Thermal correlation of the spin-½ transverse-field Ising ferromagnet on the quartz net with two types of bond at T = 8

The infinite quartz net has sites A, B and C in each cell (x,y,z). With a bare letter meaning cell 0, the bonds of type 1 are the translates of A–B, A–B(−1,0,0), A–C(−1,0,−1) and A–C(0,−1,−1); those of type 2 are the translates of B–C and B–C(0,−1,0). Each site has Pauli matrices X, Y, Z, and H is the sum of −XᵢXⱼ over bonds of type 1, −2 XᵢXⱼ over bonds of type 2 and −Zᵢ over sites. Bound ⟨X₁X₂⟩, where spin 1 is on B and spin 2 is on C, in any equilibrium state at temperature T = 8 that has all of H's symmetries.

Bounds are rounded outwards (lower ones down, upper ones up), unless marked "about". Gaps come from the printed numbers.

In equilibrium no local operator a can lower the free energy, which gives the energy–entropy balance ⟨a†[H,a]⟩/T ≥ ⟨a†a⟩ ln(⟨a†a⟩/⟨aa†⟩). The right side is convex, and so at least its tangent (1 + t)⟨a†a⟩ − c⟨aa†⟩ whenever c ≥ eᵗ.

Number the nearby sites 3 = A, 4 = A(1,0,0), 5 = C(0,−1,0), 6 = A(1,0,1), 7 = A(0,1,1), 8 = B(0,1,0). Then [H, X₁] = −2iY₁ and [H, Z₁] = 2iY₁X₃ + 2iY₁X₄ + 4iY₁X₂ + 4iY₁X₅, and so on. Symmetry, with complex conjugation, reduces the averages needed below to m₁ = ⟨X₁X₂⟩, m₂ = ⟨Y₁Y₂⟩, m₃ = ⟨Z₁Z₂⟩, m₄ = ⟨X₁X₃⟩, m₅ = ⟨X₂X₄⟩, m₆ = ⟨X₂X₃⟩, m₇ = ⟨X₂X₅⟩, m₈ = ⟨Z₁⟩, m₉ = ⟨Z₁X₂X₄⟩, m₁₀ = ⟨Z₁X₂X₃⟩ and m₁₁ = ⟨Z₁X₂X₅⟩. Each inequality is scaled to whole numbers.

For a lower bound:
a = X₁X₂ + Y₁Y₂ − Z₁Z₂ has ⟨a†a⟩ = 3 + 2m₁ + 2m₂ − 2m₃, ⟨aa†⟩ = 3 + 2m₁ + 2m₂ − 2m₃ and ⟨a†[H,a]⟩ = 16m₁ + 16m₄ + 8m₅ + 8m₆ + 16m₇, and with t = 0, c = 1 gives 2m₁ + 2m₄ + m₅ + m₆ + 2m₇ ≥ 0.
a = Z₂ − iX₁Y₂ has ⟨a†a⟩ = 2 − 2m₁, ⟨aa†⟩ = 2 + 2m₁ and ⟨a†[H,a]⟩ = −8 + 16m₁ + 8m₄ − 4m₅ − 4m₆ − 8m₇ + 4m₈, and with t = 1/4, c = 9/7 gives −13 + 99m₁ + 14m₄ − 7m₅ − 7m₆ − 14m₇ + 7m₈ ≥ 0.
a = X₂ − iY₂ + X₁Z₂ has ⟨a†a⟩ = 3 − 2m₁ + 2m₈, ⟨aa†⟩ = 3 + 2m₁ − 2m₈ and ⟨a†[H,a]⟩ = −4 + 14m₁ − 2m₂ + 8m₄ − 4m₅ − 4m₆ − 8m₇ + 2m₈ − 2m₉ − 2m₁₀ − 4m₁₁, and with t = 1/4, c = 9/7 gives −11 + 191m₁ − 7m₂ + 28m₄ − 14m₅ − 14m₆ − 28m₇ − 135m₈ − 7m₉ − 7m₁₀ − 14m₁₁ ≥ 0.
Added with weights 132, 17, 1, these make −232 + 2138m₁ − 7m₂ + 530m₄ − m₅ − m₆ − 2m₇ − 16m₈ − 7m₉ − 7m₁₀ − 14m₁₁ ≥ 0. As no m exceeds 1 in size, m₁ ≥ −353/2138, about −0.165.

For an upper bound:
a = Z₂ + iX₁Y₂ − iY₁X₂ − Z₁ has ⟨a†a⟩ = 4 + 4m₁ + 4m₂ − 4m₃, ⟨aa†⟩ = 4 − 4m₁ − 4m₂ − 4m₃ and ⟨a†[H,a]⟩ = 16 + 32m₁ + 16m₂ − 16m₃ + 16m₄ + 8m₅ + 8m₆ + 16m₇, and with t = 3/2, c = 9/2 gives 10 − 24m₁ − 26m₂ − 10m₃ + 2m₄ + m₅ + m₆ + 2m₇ ≥ 0.
a = Z₂ + iX₁Y₂ + iY₁X₂ + Z₁ has ⟨a†a⟩ = 4 + 4m₁ − 4m₂ + 4m₃, ⟨aa†⟩ = 4 − 4m₁ + 4m₂ + 4m₃ and ⟨a†[H,a]⟩ = 16 + 32m₁ − 16m₂ + 16m₃ + 16m₄ + 8m₅ + 8m₆ + 16m₇ + 16m₈, and with t = 3/2, c = 9/2 gives 10 − 24m₁ + 26m₂ + 10m₃ + 2m₄ + m₅ + m₆ + 2m₇ + 2m₈ ≥ 0.
Added with weights 1, 1, these make 20 − 48m₁ + 4m₄ + 2m₅ + 2m₆ + 4m₇ + 2m₈ ≥ 0. As no m exceeds 1 in size, m₁ ≤ 17/24, about 0.708.

Imposing this for every a on k connected sites, at 12 equally spaced t up to ±1.1, with stationarity and positive density matrices on k + 1 sites, is a semidefinite program. Gaps are relative to the last interval's midpoint, 0.266.
k | shapes of k sites | unknown averages | m₁ ≥ | m₁ ≤ | gap | time
1 | 2 | 8 | −0.499 | 0.999 | 563% | 0.1 s
2 | 2 | 68 | 0.067 | 0.511 | 167% | 0.3 s
3 | 7 | 680 | 0.168 | 0.363 | 73% | 14 s

At k = 3, the range is [−0.975, 0.975] without the balance inequalities, [0.163, 0.973] with only the negative t, [0.135, 0.364] with only the positive t, and [0.165, 0.380] with four t up to ±0.9. Leaving out stationarity gives [0.163, 0.368]. At other temperatures, with the t spaced to suit, it is [0.058, 0.067] at T = 32, [0.106, 0.146] at T = 16, [0.183, 0.813] at T = 4 and [0.149, 0.974] at T = 2.